²⁰F in the d5/2–s1/2–d3/2 shell model with a surface delta force, spin 2

²⁰F is modelled as one proton and three neutrons outside an inert ¹⁶O core, in the finite basis of the orbits 0d5/2, 1s1/2 and 0d3/2 at ε = 0, 0.9 and 5.1 MeV. They interact only through the surface delta force −4πA δ(Ω₁₂), with all radial integrals set to 1 and A = 1 MeV. Bound E, the lowest of the 87 levels with spin I = 2.

Bounds are rounded outwards (lower ones down, upper ones up). Gaps come from the printed numbers, and each set of other percentages is rounded to sum to 100%, counting any unlisted rest.

Diagonal elements of the interaction V, in MeV:
d5/2–d5/2, J = 0…5: −3.00, −1.63, −0.69, −0.91, −0.29, −1.43
d5/2–s1/2, J = 2, 3: −0.80, −2.00 (T = 0) and −1.20, 0 (T = 1)
d5/2–d3/2, J = 1…4: −3.60, −1.43, −0.74, −1.43 (T = 0) and 0, −0.34, 0, −1.14 (T = 1)
s1/2–s1/2, J = 0, 1: −1.00, −1.00
s1/2–d3/2, J = 1, 2: −2.00, −1.20 (T = 0) and 0, −0.80 (T = 1)
d3/2–d3/2, J = 0…3: −2.00, −1.20, −0.40, −1.20
Between J = 0 pairs in d5/2, s1/2, d3/2, V ≈ [−3.00, −1.73, −2.45; −1.73, −1.00, −1.41; −2.45, −1.41, −2.00].

Average over all determinants of protons (d5/2)¹, neutrons (d5/2)³. Pair counts times means of the unrounded V, isospin 0 then 1, are 1.75·(−1.286) + 4.25·(−0.600) for d5/2–d5/2. With Σε = 0, this centroid, taken without regard to spin, is −4.80.

H is the sum over 6 pairs of V + (ε₁ + ε₂)/3, whose lowest eigenvalues, with their (J, T), are at least −5.095 (0, 1), −4.906 (1, 0), −3.051 (3, 0) and −2.594 (2, 1). So E ≥ 6·(−5.095) ≥ −30.57. By Yang's bound one pair state holds at most 4·22/(2·24) = 11/6 pairs, so filling the multiplets gives E ≥ (11/2)·(−5.095) + (1/2)·(−4.906) ≥ −30.48.

Minimizing ⟨H⟩ over two-body density matrices that obey necessary conditions gives a lower bound. Coupled to good angular momentum, the matrix has 63 entries, with ⟨I²⟩ = 6 (which fixes the spin only on average) and ⟨T²⟩ ≥ 2. D, Q and G require ⟨O†O⟩ ≥ 0 for O = aa, a†a† and a†a, and T1 and T2 require ⟨O†O + OO†⟩ ≥ 0 for a†a†a† and a†a†a, in blocks labelled by the rank and isospin of O. Where a row's optimum clearly violates a block not yet imposed, one is named. The last row gives up isospin averaging, to fix exactly Z = 1 valence proton.
conditions | blocks, largest size | E ≥ | gap | violated eigenvalue | time
D | 10, 5 | −22.93 | 204% | G(1, 0): −0.36 | 30 ms
DQ | 20, 5 | −22.93 | 204% | G(1, 0): −0.36 | 40 ms
DG | 22, 8 | −16.22 | 92% | T2(5/2, 1/2): −0.049 | 60 ms
DQG | 32, 8 | −16.22 | 92% | T2(5/2, 1/2): −0.049 | 70 ms
+T1 | 45, 22 | −16.22 | 92% | T2(5/2, 1/2): −0.049 | 0.1 s
+T2 | 60, 66 | −15.35 | 77% | – | 0.7 s
+sharp Z | 64, 130 | −12.86 | 35% | – | 20 s
From above, diagonalization (303 states, 20 ms) gives −10.76. So −12.86 ≤ E ≤ −10.76 MeV, with the lower bound from the +sharp Z row, whose own certificate isn't printed. Gaps to that upper bound are shares of 5.96 MeV, the trial state's gain below the centroid.

In the trial state, the DQG certificate's squares make up its gap of 5.46 MeV (G 64%, D 36%). Of its 12 G blocks, these matter most. Listed, from unrounded values, are the lowest eigenvalue at the DQ optimum, the MeV lost if the block is dropped, its squares' value in the trial state, and the main transitions in its leading square.
block | eigenvalue | loss | value | transitions
(1, 0) | −0.36 | 1.6 | 0.97 | 57% d3/2→d5/2, 23% d3/2→d3/2, 12% s1/2→s1/2
(3, 0) | −0.24 | 0.64 | 2.16 | 71% d5/2→d5/2, 11% s1/2→d5/2, 9% d5/2→s1/2
(2, 0) | −0.24 | 0.12 | 0.36 | 73% d3/2→s1/2, 12% s1/2→d3/2, 10% s1/2→d5/2

The orbits' occupations (uncertified), and the number of pairs in the fullest J = 0 isotriplet:
optimum | d5/2 | s1/2 | d3/2 | pairs
DQ | 2.80 | 0.72 | 0.48 | 4.00
DQG | 2.82 | 0.79 | 0.39 | 1.08
+T1 | 2.82 | 0.79 | 0.39 | 1.08
+T2 | 2.78 | 0.83 | 0.39 | 1.29
diagonalization | 3.09 | 0.71 | 0.20 | 0.56

With ⟨H⟩ ≤ −10.76 added, the last rung proves that the lowest state has, on average, 1.70 to 3.83 nucleons in d5/2, 0.02 to 1.97 in s1/2 and 0.00 to 1.04 in d3/2. So d5/2 holds at least 0.17 fewer than the 4 of simple filling.